An exciton in a polarizable monolayer in a magnetic field

The Rytova–Keldysh attraction with screening length r₀ = 0.5 is v = ∫₀^∞ e^(−t) dt/√(r² + 0.25t²). In excitonic units the relative motion in the continuum plane has H = −½∇² + V, with V = −v + 0.0002r² for equal masses and zero pseudomomentum in a field B = 0.04. Enclose E, the second level with angular momentum m = 1.

Bounds are rounded outwards (lower ones down, upper ones up), and coefficients so as to lower each tangent and raise the parabola. Gaps and percentages come from the printed numbers.

On radial functions, with measure r dr, H = −½(d²/dr² + (1/r)d/dr) + 0.5/r² + V. Near 0, v ≈ 2 ln(0.5615/r) + 4r, and far out v ≈ 1/r − 0.25/r³. Since V ≥ −1/r, the Coulomb level with one node, n = 5/2, gives E ≥ −1²/(2·2.5²) = −2/25. V is convex in 1/r, so it lies above its tangent at r = 5.8, 0.0178 − 1.058/r. Hence E ≥ 0.0178 − 1.058²/(2·2.5²) ≥ −0.0718. V is concave in r², so it lies below the parabola −0.1493 + 0.0006964r² that touches at r = 10. Its frequency is ω = √0.0013928, so E ≤ −0.1493 + 4ω ≤ 0.

Some values, each from the unrounded v:
r | r·v | V | tangent | parabola
0.2 | 0.538 | −2.69 | −5.27 | −0.149
0.8 | 0.846 | −1.06 | −1.30 | −0.149
2 | 0.955 | −0.477 | −0.511 | −0.147
4 | 0.986 | −0.243 | −0.247 | −0.138
6 | 0.993 | −0.158 | −0.159 | −0.124
8 | 0.996 | −0.112 | −0.114 | −0.105
10 | 0.998 | −0.0798 | −0.0880 | −0.0797
20 | 0.999 | 0.0300 | −0.0351 | 0.129
40 | 1.00 | 0.295 | −0.00865 | 0.965

Temple's E ≥ ⟨H⟩ − variance/(ρ − ⟨H⟩) needs a floor ρ under all but two levels of m = 1. The tangent at r = 9.5, with n = 7/2, gives 0.0535 − 1.335²/(2·3.5²) ≥ −0.0193. That is used as ρ.

Lehmann's and Ritz's bounds from r (1 + αr)exp(−αr), with a geometric sequence of α chosen afresh in each row. The moments (uncertified) are Ritz's, and the variance is that of the mixture with the highest Temple bound. Gaps are relative to the last ⟨v⟩.
functions | first α | ratio | ⟨r⟩ | ⟨v⟩ | variance | lower | upper | gap/⟨v⟩ | seconds, given the α
2 | 0.39 | 2 | 8.49 | 0.167 | 5.8e-4 | −0.072 | −0.055 | 0.10 | 0.009
3 | 0.39 | 2 | 8.45 | 0.169 | 3.1e-4 | −0.0643 | −0.0559 | 0.050 | 0.01
4 | 0.5 | 1.3 | 8.32 | 0.168 | 1.1e-4 | −0.0596 | −0.0567 | 0.017 | 0.01
6 | 0.5 | 1.3 | 8.30 | 0.168 | 2.0e-5 | −0.05723 | −0.05674 | 0.0029 | 0.02
9 | 0.4 | 1.3 | 8.26 | 0.168 | 2.0e-6 | −0.056841 | −0.056787 | 3.2e-4 | 0.02
13 | 0.5 | 1.2 | 8.26 | 0.168 | 2.1e-7 | −0.0567956 | −0.0567898 | 3.5e-5 | 0.03
18 | 0.4 | 1.2 | 8.26 | 0.168 | 1.3e-8 | −0.05679035 | −0.05679001 | 2.0e-6 | 0.04

So −0.05679035 ≤ E ≤ −0.05679001. Half of the variance comes from r < 0.61 with two functions, and from r < 0.091 with 18. Relative to ⟨v⟩, the earlier lower bounds fall short of the best upper one by 14% (Coulomb) and 8.9% (tangent).

Varying B:
B | tangent | parabola | lower | upper
0.014 | −0.0782 | −0.0256 | −0.07220 | −0.07219
0.028 | −0.0754 | −0.0134 | −0.06529 | −0.06528
0.04 | −0.0718 | 0 | −0.05680 | −0.05679
0.056 | −0.0655 | 0.0192 | −0.04284 | −0.04282
0.112 | −0.0346 | 0.0974 | 0.02018 | 0.02020